Three lower bounds compared for a linear-plus-quadratic potential in three dimensions

(a) A particle in three dimensions has H = −∇² + V with V = r²/2 + 9r (ħ²/2m = 1). E₀ is its lowest energy with angular momentum ℓ = 1. Bound E₀ by a solvable potential, by a factorization and by Temple's inequality.
(b) As in (a), with V = 2r² + 9r.

Bounds are rounded outwards (lower ones down, upper ones up), and energy variances are rounded up. Gaps, percentages and ratios of misses come from the rounded numbers as printed.

(a) Writing ψ = rYf(r), with Y a spherical harmonic, makes f a radial function in 5 dimensions, with ∇²f = f″ + 4f′/r and weight r⁴.

The Coulomb potential V₀ = −8/r has levels eₙ = −16/(n + 2)². Since
  r(V − V₀ − 139/8) = r³/2 + 9r² − 139r/8 + 8 = (1/2)r(r − 1)² + 10(r − 143/160)² + 31/2560 ≥ 0
min–max gives E₀ ≥ −4 + 139/8 = 107/8.

For real W(r), integrating ‖f′ + Wf‖² by parts gives H = A†A + U, with A = d/dr + W and U = V + div W − W², where div W = W′ + 4W/r (it is enough to treat f that vanish near r = 0). As A†A ≥ 0, E₀ ≥ inf U, and a number lies under U if the difference can be written with no negative term. With W = br + a, U = (1/2 − b²)r² + (9 − 2ab)r + 5b − a² + 4a/r, and inf U is largest near a = 1.49 and b = 0.708. For W = 2r/3 + 5/3,
  div W = 10/3 + 20/(3r) and W² = 4r²/9 + 20r/9 + 25/9
  U = r²/18 + 61r/9 + 5/9 + 20/(3r)
  r(U − 14) = r³/18 + 61r²/9 − 121r/9 + 20/3 = (r − 1)²(r/18 + 157/24) + (25/72)(r − 3/5)² ≥ 0
so E₀ ≥ 14.

Let E₁ be the next level in this sector. The Coulomb potential V₀ = −16/r has levels eₙ = −64/(n + 2)². Since
  r(V − V₀ − 124/5) = r³/2 + 9r² − 124r/5 + 16 = (r − 5/4)²(r/2 + 256/25) + r²/100 + 3r/160 ≥ 0
min–max gives E₁ ≥ −64/9 + 124/5 = 796/45 > 53/3. If E₁ ≥ ρ, then (H − E₀)(H − ρ) ≥ 0, so a state of mean energy η < ρ and variance σ² gives Temple's bounds η − σ²/(ρ − η) ≤ E₀ ≤ η.

For f = (1 + 6r)φ with φ = e^(−3r), (H − 15)f = (3r³ + 109r²/2 − 135r + 84 − 12/r)φ. Averaging over the normalized φ², ⟨rⁿ⁺¹⟩/⟨rⁿ⟩ = (n + 5)/6, so ⟨1/r²⟩ = 3, ⟨1/r⟩ = 3/2, ⟨r⟩ = 5/6, ⟨r²⟩ = 5/6, ⟨r³⟩ = 35/36, ⟨r⁴⟩ = 35/27, ⟨r⁵⟩ = 35/18 and ⟨r⁶⟩ = 175/54. Then
  ‖f‖² = ⟨36r² + 12r + 1⟩ = 30 + 10 + 1 = 41
  (f, (H − 15)f) = ⟨18r⁴ + 330r³ − 1511r²/2 + 369r + 12 − 12/r⟩ = 70/3 + 1925/6 − 7555/12 + 615/2 + 12 − 18 = 193/12
  ‖(H − 15)f‖² = ⟨9r⁶ + 327r⁵ + 8641r⁴/4 − 14211r³ + 27309r² − 23988r + 10296 − 2016/r + 144/r²⟩ = 175/6 + 3815/6 + 302435/108 − 55265/4 + 45515/2 − 19990 + 10296 − 3024 + 432 = 6511/54
so η = 15 + (193/12)/41 = 7573/492 and σ² = (6511/54)/41 − (193/492)² < 2.79. Thus E₀ ≥ 7573/492 − 2.79/(53/3 − 7573/492) > 14.16.

So 14.16 ≤ E₀ ≤ 15.40, a gap of 8.2% of the height above the bottom of the well. Numerically (uncertified) E₀ ≈ 15.165. On the same scale the lower bounds 13.37, 14.00 and 14.16 miss it by 12%, 7.7% and 6.6%, and the upper by 1.5%. Here Temple's inequality comes 1.165/1.005 ≈ 1.2 times closer than the factorization.

(b) The Coulomb potential V₀ = −8/r has levels eₙ = −16/(n + 2)². Since
  r(V − V₀ − 147/8) = 2r³ + 9r² − 147r/8 + 8 = 2r(r − 3/4)² + 12(r − 13/16)² + 5/64 ≥ 0
min–max gives E₀ ≥ −4 + 147/8 = 115/8.

With W = br + a, U = (2 − b²)r² + (9 − 2ab)r + 5b − a² + 4a/r, and inf U is largest near a = 1.10 and b = 1.41. For W = 7r/5 + 1,
  div W = 7 + 4/r and W² = 49r²/25 + 14r/5 + 1
  U = r²/25 + 31r/5 + 6 + 4/r
  r(U − 399/25) = r³/25 + 31r²/5 − 249r/25 + 4 = (r − 4/5)²(r/25 + 25/4) + 7r²/500 + 9r/625 ≥ 0
so E₀ ≥ 399/25 = 15.96.

The Coulomb potential V₀ = −16/r has levels eₙ = −64/(n + 2)². Since
  r(V − V₀ − 134/5) = 2r³ + 9r² − 134r/5 + 16 = 2r(r − 1)² + 13(r − 72/65)² + 16/325 ≥ 0
min–max gives E₁ ≥ −64/9 + 134/5 = 886/45 > 39/2.

For f = φ = e^(−5r/2), (H + 25/4)f = (2r² + 9r + 10/r)φ. Averaging over the normalized φ², ⟨rⁿ⁺¹⟩/⟨rⁿ⟩ = (n + 5)/5, so ⟨1/r²⟩ = 25/12, ⟨1/r⟩ = 5/4, ⟨r⟩ = 1, ⟨r²⟩ = 6/5, ⟨r³⟩ = 42/25 and ⟨r⁴⟩ = 336/125. Then
  (f, (H + 25/4)f) = ⟨2r² + 9r + 10/r⟩ = 12/5 + 9 + 25/2 = 239/10
  ‖(H + 25/4)f‖² = ⟨4r⁴ + 36r³ + 81r² + 40r + 180 + 100/r²⟩ = 1344/125 + 1512/25 + 486/5 + 40 + 180 + 625/3 = 223787/375
so η = −25/4 + 239/10 = 353/20 and σ² = 223787/375 − (239/10)² < 25.6. Thus E₀ ≥ 353/20 − 25.6/(39/2 − 353/20) = 2821/740 > 3.81.

So 15.96 ≤ E₀ ≤ 17.65, a gap of 10% of the height above the bottom of the well. Numerically (uncertified) E₀ ≈ 16.798. On the same scale the lower bounds 14.37, 15.96 and 3.81 miss it by 14%, 5.0% and 77%, and the upper by 5.1%. Here the factorization comes 2.428/0.838 ≈ 2.9 times closer than the solvable potential.